Cutting a seven-site cluster with eight bonds into fragments: lower bounds in the Hubbard model

The seven sites have one orbital each, and the eight bonds are 1–2–3, 1–3, 1–4, 1–7, 2–4, 2–5 and 2–6. The Hamiltonian is H = −t Σ hᵢⱼ + Σ εᵢnᵢ + U Σ nᵢ↑nᵢ↓, where hᵢⱼ = Σσ (c†ᵢσ cⱼσ + h.c.) hops along a bond. Here t = −1 and U = 4, so energies are in units of |t|. The site energy εᵢ is 2 on sites 5 and 6, and 0 elsewhere.

We bound E₀, the lowest energy of this finite lattice model with seven electrons, using interacting pieces of at most six sites.

Bounds are rounded outwards (lower ones down, upper ones up). Gaps and percentages come from the printed numbers.

From above, the best determinant found, with Sᶻ = 3/2, gives 0.466 and a Lanczos vector of spin 3/2 over 1225 determinants gives E₀ ≤ 0.009, with a hopping energy of −6.34. For a lower bound, put xᵢ = nᵢ − 1 and qᵢ = xᵢ²/2. Since Σxᵢ = 0, the on-site terms equal 4Σqᵢ + 2x₅ + 2x₆ + 4, and any multiple μΣxᵢ can be subtracted. If H is cut into pieces, E₀ is at least the sum of their lowest eigenvalues, each taken over all electron numbers N and spins S (Anderson's bound).

Start with the bonds. Each term is shared equally among those of the eight pieces that contain it. Here μ = 1.2, which leaves a constant of 4. Like pieces share a row.

piece | how many | N, S | energy ≥
h₁₂ + q₁ + 0.8q₂ − 0.3x₁ − 0.24x₂ | 1 | 2, 0 | −1.601
h₁₃ + q₁ + 2q₃ − 0.3x₁ − 0.6x₃ | 2 | 2, 0 | −1.397
h₁₇ + q₁ + 4q₇ − 0.3x₁ − 1.2x₇ | 1 | 2, 0 | −1.163
h₂₃ + 0.8q₂ + 2q₃ − 0.24x₂ − 0.6x₃ | 2 | 2, 0 | −1.435
h₂₅ + 0.8q₂ + 4q₅ − 0.24x₂ + 0.8x₅ | 2 | 2, 0 | −1.209

So E₀ ≥ 4 − 1.601 − 2×1.397 − 1.163 − 2×1.435 − 2×1.209 = −6.846. The pieces' ground states disagree: ⟨q₁⟩ is 0.132 in {1, 7} but 0.195 in {1, 2} (the symmetry-averaged trial state has 0.147). Moving a little of a term to the piece where it contributes the higher energy raises the sum.

The next table tunes the shares, then adds a free-electron piece that spans the whole graph (its minimum is −Σ|one-electron levels|), and then lets overlapping pieces trade terms Sᵢ·Sⱼ, xᵢxⱼ and longer hops that cancel in the sum. Each entry has its own tuned μ. A piece that lies inside a larger one is dropped.

pieces | how many | sites in each | equal | tuned | free piece | trades | gap/hopping energy | seconds
bonds | 8 | 2 | −6.836 | −6.486 | −2.469 | −2.469 | 39% | 0.4
stars (a site and its neighbours) | 2 | 5–6 | −0.498 | −0.074 | −0.074 | −0.032 | 0.65% | 7.2
connected triples | 14 | 3 | −3.171 | −2.077 | −1.417 | −1.360 | 22% | 1.8
connected sets of four | 15 | 4 | −2.077 | −0.823 | −0.786 | −0.628 | 10% | 3.5

For the stars, the three steps remove 84%, 0% and 8% of the equal shares' gap.

Here is a whole certificate on the stars, with the shares from the column “trades” rounded. Here μ = 0.33, which leaves a constant of 4. One piece is left with no terms. A piece's slack is its mean in the trial state less its bound.

piece | copies | N, S | energy ≥ | slack
0.32h₁₂ + 0.19(h₁₃ + h₁₄) + 0.47(h₂₃ + h₂₄) + h₂₅ + h₂₆ − 0.06h₃₄ + 0.16q₁ + 3.7q₂ + 1.28(q₃ + q₄) + 4(q₅ + q₆) − 0.03x₁ − 0.68x₂ − 0.2(x₃ + x₄) + 1.67(x₅ + x₆) + 0.46x₁x₂ − 0.29(x₁x₃ + x₁x₄) + 0.84(x₂x₃ + x₂x₄) + 0.12x₃x₄ + 0.16S₁·S₂ − 0.17(S₁·S₃ + S₁·S₄) + 0.21(S₂·S₃ + S₂·S₄) + 0.05S₃·S₄ | 1 | 6, 2 | −2.034 | 0.031
0.68h₁₂ + 0.81(h₁₃ + h₁₄) + h₁₇ + 0.53(h₂₃ + h₂₄) + 0.06h₃₄ + 3.84q₁ + 0.3q₂ + 2.72(q₃ + q₄) + 4q₇ − 0.3x₁ + 0.35x₂ − 0.13(x₃ + x₄) − 0.33x₇ − 0.46x₁x₂ + 0.29(x₁x₃ + x₁x₄) − 0.84(x₂x₃ + x₂x₄) − 0.12x₃x₄ − 0.16S₁·S₂ + 0.17(S₁·S₃ + S₁·S₄) − 0.21(S₂·S₃ + S₂·S₄) − 0.05S₃·S₄ | 1 | 6, 1 | −2.014 | 0.026

So E₀ ≥ 4 − 2.034 − 2.014 = −0.048. The slacks add up to 0.057, which is this certificate's gap, and 54% of that lies in the piece on {1, 2, 3, 4, 5, 6}. The best entry in the table of all the cuts gives −0.032 ≤ E₀ ≤ 0.009.